The band edge of a layered potential

(a) A particle on the line has H = −d²/dx² + V (ħ²/2m = 1). V is periodic, and each period has layers of widths w = (1/2, 1/2, 1/2, 1/2) and heights h = (0, 2, 1, 16). Enclose the bottom E₀ of the spectrum.
(b) As in (a), with h = (0, 2, 3, 16).
(c) As in (a), with h = (0, 2, 8, 16).

Bounds are rounded outwards (lower ones down, upper ones up), the free gap is rounded down, and the rank-one test's sum is rounded up. Percentages come from the rounded numbers as printed.

(a) The bottom belongs to a periodic function, and H ≥ V + W′ − W² for any W. The mean of V is μ = (1 + 1/2 + 8)/2 = 19/4, an upper bound. With W′ = μ − V, W passes the interfaces at 0, 19/8, 15/4, 45/8, 0 plus a constant, so centring it gives E₀ ≥ 19/4 − (45/16)² = −809/256 > −3.161, no better than min V.

On one period −d²/dx² ≥ Δ(1 − |1⟩⟨1|), with Δ ≤ 4π²/(Σw)², the free gap, and |1⟩ the normalized constant. By Cauchy–Schwarz, H ≥ E if E < Δ and Σw/(h + Δ − E) ≤ Σw/Δ. Here π² > 19/2 = Δ, and E = 7/3 passes the rank-one test: 3/43 + 3/55 + 3/49 + 3/139 ≤ 0.2072 ≤ 4/19. So E₀ ≥ 7/3 > 2.333.

For an upper bound let g be periodic with mean zero and g″ = V − μ, so that ∫Vg = −∫g′². At depth t in each layer, the first-order correction is
  g = −13/32 + 47t/16 − 19t²/8: ∫g′² = 2713/1536, ∫g² = 847/20480
  g = 15/32 + 9t/16 − 11t²/8: ∫g′² = 133/1536, ∫g² = 2517/20480
  g = 13/32 − 13t/16 − 15t²/8: ∫g′² = 859/512, ∫g² = 413/12288
  g = −15/32 − 43t/16 + 45t²/8: ∫g′² = 679/512, ∫g² = 2843/12288
In all ∫g′² = 1865/384, ∫g² = 6593/15360 and ∫(V − μ)g² = 1989/1024. So 1 + (2/3)g gives E₀ ≤ 19/4 + (−1865/432 + 221/256)/(2 + 6593/34560) < 3.174.

So 2.333 ≤ E₀ ≤ 3.174, a gap of 53% of the depth below V's mean (1.58). Numerically (uncertified) E₀ ≈ 3.1670. On the same scale the lower bounds −3.161 and 2.333 miss it by 401% and 53%, and the upper bounds 4.750 and 3.174 by 100% and 0.44%.

(b) The mean of V is μ = (1 + 3/2 + 8)/2 = 21/4, an upper bound. With W′ = μ − V, W passes the interfaces at 0, 21/8, 17/4, 43/8, 0 plus a constant, so centring it gives E₀ ≥ 21/4 − (43/16)² = −505/256 > −1.973, no better than min V.

Here π² > 19/2 = Δ, and E = 23/8 passes the rank-one test: 4/53 + 4/69 + 4/77 + 4/181 ≤ 0.2075 ≤ 4/19. So E₀ ≥ 23/8 = 2.875.

At depth t in each layer, the first-order correction is
  g = −11/32 + 49t/16 − 21t²/8: ∫g′² = 931/512, ∫g² = 3301/61440
  g = 17/32 + 7t/16 − 13t²/8: ∫g′² = 277/1536, ∫g² = 2653/20480
  g = 11/32 − 19t/16 − 9t²/8: ∫g′² = 811/512, ∫g² = 2041/61440
  g = −17/32 − 37t/16 + 43t²/8: ∫g′² = 1957/1536, ∫g² = 4613/20480
In all ∫g′² = 1865/384, ∫g² = 1357/3072 and ∫(V − μ)g² = 1683/1024. So 1 + (2/3)g gives E₀ ≤ 21/4 + (−1865/432 + 187/256)/(2 + 1357/6912) < 3.617.

So 2.875 ≤ E₀ ≤ 3.617, a gap of 45% of the depth below V's mean (1.66). Numerically (uncertified) E₀ ≈ 3.5926. On the same scale the lower bounds −1.973 and 2.875 miss it by 335% and 43%, and the upper bounds 5.250 and 3.617 by 100% and 1.5%.

(c) The mean of V is μ = (1 + 4 + 8)/2 = 13/2, an upper bound. With W′ = μ − V, W passes the interfaces at 0, 13/4, 11/2, 19/4, 0 plus a constant, so centring it gives E₀ ≥ 13/2 − (11/4)² = −17/16 > −1.07, no better than min V.

Here π² > 19/2 = Δ, and E = 11/3 passes the rank-one test: 3/35 + 3/47 + 3/83 + 3/131 ≤ 0.2086 ≤ 4/19. So E₀ ≥ 11/3 > 3.66.

At depth t in each layer, the first-order correction is
  g = −3/16 + 27t/8 − 13t²/4: ∫g′² = 757/384, ∫g² = 553/5120
  g = 11/16 + t/8 − 9t²/4: ∫g′² = 91/128, ∫g² = 2341/15360
  g = 3/16 − 17t/8 + 3t²/4: ∫g′² = 199/128, ∫g² = 1099/15360
  g = −11/16 − 11t/8 + 19t²/4: ∫g′² = 553/384, ∫g² = 1107/5120
In all ∫g′² = 545/96, ∫g² = 421/768 and ∫(V − μ)g² = 99/128. So 1 + (2/3)g gives E₀ ≤ 13/2 + (−545/108 + 11/32)/(2 + 421/1728) = 34149/7754 < 4.41.

So 3.66 ≤ E₀ ≤ 4.41, a gap of 34% of the depth below V's mean (2.18). Numerically (uncertified) E₀ ≈ 4.319. On the same scale the lower bounds −1.07 and 3.66 miss it by 247% and 30%, and the upper bounds 6.50 and 4.41 by 100% and 4.2%.